Rotational levels of ³⁹K⁹Be up to J = 20

For the ²Σ⁺ state of ³⁹K⁹Be, with electron spin ignored, let ρ = r/(3.774 Å) > 0 be the scaled bond length and z = 1 − 1/ρ. At rotational quantum number J, in cm⁻¹,

H_J = 0.1617(−d²/dρ² + J(J + 1)/ρ²) + V, V = 9030z² − 32800z³ + 38000z⁴ + 141100z⁵ + 240000z⁶.

The constant B = 0.1617 belongs to the reduced mass 7.3193 u. V was fitted to CCSD(T)/def2-TZVPP energies from 3.00 to 4.34 Å (rms error 0.6 cm⁻¹ about its unrounded minimum) and made to keep a single well outside that range; the rounded numbers define H_J.

Bound the lowest eigenvalue E(J) for J ≤ 20, and the rotational constant B₀ = 0.1617⟨1/ρ²⟩ of the J = 0 state. All claims are about this model, not about experiment.

Bounds, including the coefficients of linear ones, the range of B₀'s percentage change and any figure marked "at least", are rounded outwards (lower ones down, upper ones up). Gaps and percentages come from the printed numbers.

By Sturm's theorem V ≥ 5674(z − 0.00381)² − 0.214 for all z < 1. The right side is Kratzer's potential, 5674/ρ² − 11304.76/ρ + 5630.632. Its 1/ρ² term joins the centrifugal one, leaving a Coulomb problem at any J. With g = 5674/0.1617 = 35089.6722 and n = ½ + √(g + (J + ½)²),

E(J) ≥ 5674·0.99619²·(1 − g/n²) − 0.214.

At J = 0, n = 187.823042 and E ≥ 29.76; at J = 20, n = 188.940766 and E ≥ 95.83. The curve 6100(z − 0.01)² − 1.7, also under V and with its own g = 37724.1806, gives a lower bound β on the next level when n is raised by 1.

Trial functions ρ^p exp(−bρ) have rational moments. For J = 0 take p = 232.6 and b = 229, so that (465.2 − k)⟨zᵏ⁺¹⟩ = (7.2 − 2k)⟨zᵏ⟩ + k⟨zᵏ⁻¹⟩ and ⟨z⟩ = 0.0155, ⟨z²⟩ = 0.0023276, ⟨z³⟩ = 8.291×10⁻⁵, ⟨z⁴⟩ = 1.53×10⁻⁵, ⟨z⁵⟩ = 6.92×10⁻⁷ and ⟨z⁶⟩ = 1.62×10⁻⁷. The kinetic energy is 0.1617·229²/464.2 = 18.267 and ⟨V⟩ = 21.018 − 2.719 + 0.582 + 0.098 + 0.039. The sum ε, rounded up below, is an upper bound, and with the variance σ² Temple's lower bound is ε − σ²/(β − ε).

J | Kratzer's bound | p | b | ε | σ² | β | Temple's bound
0 | 29.76 | 232.6 | 229 | 37.29 | 50.7 | 89.62 | 36.31
5 | 34.53 | 231.7 | 228 | 42.00 | 51.0 | 94.26 | 41.01
10 | 47.22 | 230 | 226 | 54.53 | 51.0 | 106.61 | 53.54
15 | 67.71 | 227.6 | 223 | 74.81 | 49.8 | 126.55 | 73.84
20 | 95.83 | 224.3 | 219 | 102.72 | 48.8 | 153.95 | 101.76

At J = 20 the gap between the bounds, relative to the rotational energy 65.43, is 11% with Kratzer's curve (200 ms) and 1.5% with Temple's (60 ms, given β). Mixing in the powers ρ^(p−2) to ρ^(p+2) gives [102.486, 102.517], or 0.047% (4 ms, given β, p and b), and with ρ^(p−4) to ρ^(p+4) the gap is 6.4×10⁻⁵% (6 ms). Those nine functions give 37.080633 ≤ E(0) ≤ 37.080665, 41.790975 ≤ E(5) ≤ 41.791008, 54.324755 ≤ E(10) ≤ 54.324790, 74.607128 ≤ E(15) ≤ 74.607165 and 102.513768 ≤ E(20) ≤ 102.513810.

H_J is linear in λ = J(J + 1), so E is a minimum of linear functions and concave in λ. It lies above the chord from λ = 0 to 420, and below the line given by the J = 0 trial function, whose ⟨1/ρ²⟩ is 458²/(465.2·464.2). For all 21 values of J at once,

37.0806 + 0.155793λ ≤ E(J) ≤ 37.29 + 0.157072λ.

At J = 10 (λ = 110) this reads 54.21783 ≤ E ≤ 54.56792. The chord loses 0.11 there, against 7.1 for Kratzer's curve.

B₀ is the slope at λ = 0, so it lies between the slopes of the chords on either side. The operator is just as well defined for the unphysical λ = ±¼. Thirteen functions give E ≥ 37.0413851 at λ = −¼, E ≤ 37.0806627 at 0 and E ≥ 37.1199369 at ¼, so 0.157096 ≤ B₀ ≤ 0.157111. Zero-point motion thus changes the rotational constant of ³⁹K⁹Be by −2.848% to −2.837%. Dunham's first-order estimate, with ω = 2√(0.1617·9030) and a₁ = −32800/9030 − 2, is B + 3B²(1 + a₁)/ω = 0.156945, too low by at least 0.00015.

Concavity also makes the rigid rotor E(0) + B₀λ an upper bound. Its certified excess, beside the usual centrifugal estimate (0.1617²/9030)λ², is:

J | excess | estimate
5 | [0.00250, 0.00302] | 0.002606
10 | [0.0364, 0.0382] | 0.03504
15 | [0.1765, 0.1802] | 0.16678
20 | [0.5471, 0.5536] | 0.5108

At J = 20 the estimate is too low by at least 0.036.

Gaps and ratios use the printed bounds unless stated. Intermediate decimals and uncertified values are each rounded from full precision.